Two qubits with YY coupling, and one mode with anisotropic coupling

With Pauli matrices X, Y, Z and an untruncated oscillator a, in units of a's quantum,
H = 0.5(Z₁ + Z₂) + 0.5Y₁Y₂ + a†a + [(0.8X₂ − 0.4iY₂)a† + h.c.].
Bound the ground energy E from below, by sums of squares and by constraints on the ground state's moments.

Bounds are rounded outwards (lower ones down, upper ones up). Gaps and percentages come from the printed numbers, unless stated otherwise.

H is real and commutes with Z₁Z₂(−1)^(a†a). A Ritz state with up to 8 quanta gives E ≤ −1.38919754, which is S ≈ 0.271 below the uncoupled level at −1.118. Dropping the square A†A with A = 0.8X₂ − 0.4iY₂ + a leaves −0.8 + 0.5Z₁ − 0.14Z₂ + 0.5Y₁Y₂, so E ≥ −1.6122, a gap of 0.82 S.

Any other squares A†A may be dropped too, if what remains acts on the qubits alone. Letting A combine a, a† and qubit operators of the same symmetry gives −1.4560, closing 70% of that gap. Further terms in A, the best pair first, with the runners-up in brackets:
Z₁Z₂a and Z₁Z₂a†: −1.3955, 97% closed (in their place, the pair with Z₂a would reach about −1.3961 and that with Z₁a −1.4222).
X₁X₂a and X₁X₂a†: −1.3927, 98% closed (in their place, the pair with Y₁Y₂a would reach about −1.3927 and that with Z₁a −1.3954).
iY₁X₂a and iY₁X₂a†: −1.389262, 99.97% closed (in their place, the pair with Y₁Y₂a would reach about −1.391297 and that with Z₁a −1.391926).

Pruned and rounded, such a certificate is H = R + Σ Qᵢⱼvᵢ†vⱼ, with Q positive semidefinite and given by its lower triangle:
v = (X₁, X₂, X₁Z₂, iY₁Z₂, Z₁X₂, iZ₁Y₂, a, a†, Z₁Z₂a, Z₁Z₂a†),
Q = [0.029; 0.011, 0.178; 0.019, −0.048, 0.144; −0.007, 0.102, −0.159, 0.196; −0.034, 0.06, 0.022, −0.03, 0.207; 0.108, −0.051, 0.059, −0.029, −0.262, 0.531; 0.028, 0.094, 0.06, −0.027, 0.02, 0.055, 0.116; −0.008, 0.047, −0.06, 0.076, −0.02, −0.023, −0.001, 0.04; 0.113, −0.092, 0.023, 0.008, −0.381, 0.638, 0.021, 0, 0.825; 0.01, −0.014, 0.023, −0.028, 0.019, 0.021, 0, −0.021, 0.001, 0.019].
Expanding reproduces H's terms with oscillators, for example:
X₂a: 0.094 + 0.047 + 0.638 + 0.021 = 0.8
iY₂a: 0.381 + 0.019 = 0.4
a†a: 0.116 + 0.04 + 0.825 + 0.019 = 1
X₁a: 0.028 − 0.008 + 0.008 − 0.028 = 0
iY₁a: −0.023 + 0.023 = 0
X₁Z₂a: 0.06 − 0.06 = 0
iY₁Z₂a: −0.113 + 0.01 + 0.027 + 0.076 = 0
Z₁X₂a: 0.02 − 0.02 = 0
iZ₁Y₂a: 0.092 − 0.014 − 0.055 − 0.023 = 0
a²: −0.001 + 0.001 = 0
What remains is R = −1.344 + 0.062(Z₁ − Z₂) + 0.036(X₁X₂ + Y₁Y₂) − 0.074Z₁Z₂, whose lowest eigenvalue gives E ≥ −1.418. This short version closes 87% of the first gap.

Allowing every A that is linear in the oscillator is the same as minimizing ⟨H⟩ over moments of degree 2 with all ⟨A†A⟩ ≥ 0, and gives −1.389261. An eigenstate also has ⟨[H, O]⟩ = 0, which that optimum violates. Of the most violated cases, these four gain most, with shares from unrounded bounds:
[H, Z₁a²] = −1.6Z₁X₂a + 0.8iZ₁Y₂a − 2Z₁a² + iX₁Y₂a² has the mean 0.0027. Imposed alone, it closes 1.8% of what is left.
[H, X₁a] = −0.8X₁X₂ + 0.4iX₁Y₂ − X₁a + iY₁a − iZ₁Y₂a has the mean 5.7e-4. Imposed alone, it closes under 1% of what is left.
[H, X₂a] = −0.8 − 0.4Z₂ − X₂a + iY₂a − iY₁Z₂a + 0.8(Z₂a² − Z₂a†a) has the mean 4.1e-4. Imposed alone, it closes under 1% of what is left.
[H, iY₁a] = −0.8iY₁X₂ − 0.4Y₁Y₂ + X₁a − iY₁a has the mean −4.0e-4. Imposed alone, it closes under 1% of what is left.
A ground state has ⟨O†[H, O]⟩ ≥ 0 as well, since O cannot lower its energy. One case limits the fourth moment:
O = a²: ⟨1.6X₂a†²a − 0.8iY₂a†²a + 2a†²a²⟩ ≤ 0.

In the table O runs over the products whose commutator fits the degree, and ⟨Oᵢ†[H, Oⱼ]⟩ is a positive matrix.
constraints | moments | lower bound | gap/S | time
degree 2: squares | 27 | −1.389261 | 2.3e-4 | 10 ms
and [H, O] | 27 | −1.389234 | 1.3e-4 | 10 ms
and O†[H, O] | 27 | −1.389215 | 6.4e-5 | 30 ms
degree 4: squares alone | 65 | −1.389261 | 2.3e-4 | 30 ms
and O†[H, O] for O = a² | 65 | −1.3891998 | 8.3e-6 | 20 ms
and [H, O] | 65 | −1.38919844 | 3.3e-6 | 30 ms
and O†[H, O] | 65 | −1.38919785* | 1.1e-6 | 90 ms
*Proved, but the solver was too inaccurate to tell whether these constraints give more.
Squares of degree 4 alone gain nothing, as their quartic terms cannot cancel. The solver's residuals are bounded with the ground state's ‖aᵏψ‖ ≤ 1.2ᵏ, which follows from taking those powers for O. Maximizing ⟨H⟩ under the last row's constraints gives E ≤ −1.3891971 with no trial state.

With ⟨H⟩ held below the Ritz bound, the sixth row encloses these moments of the equal mixture of ground states:
moment | first row's optimum (uncertified) | proved
⟨Z₁⟩ | −0.893 | [−0.8931, −0.8930]
⟨Z₂⟩ | −0.040 | [−0.0395, −0.0394]
⟨Y₁Y₂⟩ | −0.394 | [−0.3940, −0.3939]
⟨X₂a⟩ | −0.656 | [−0.6555, −0.6553]
⟨iY₂a⟩ | −0.325 | [−0.3248, −0.3247]
⟨a²⟩ | 0.395 | [0.3944, 0.3945]
⟨a†a⟩ | 0.583 | [0.5824, 0.5825]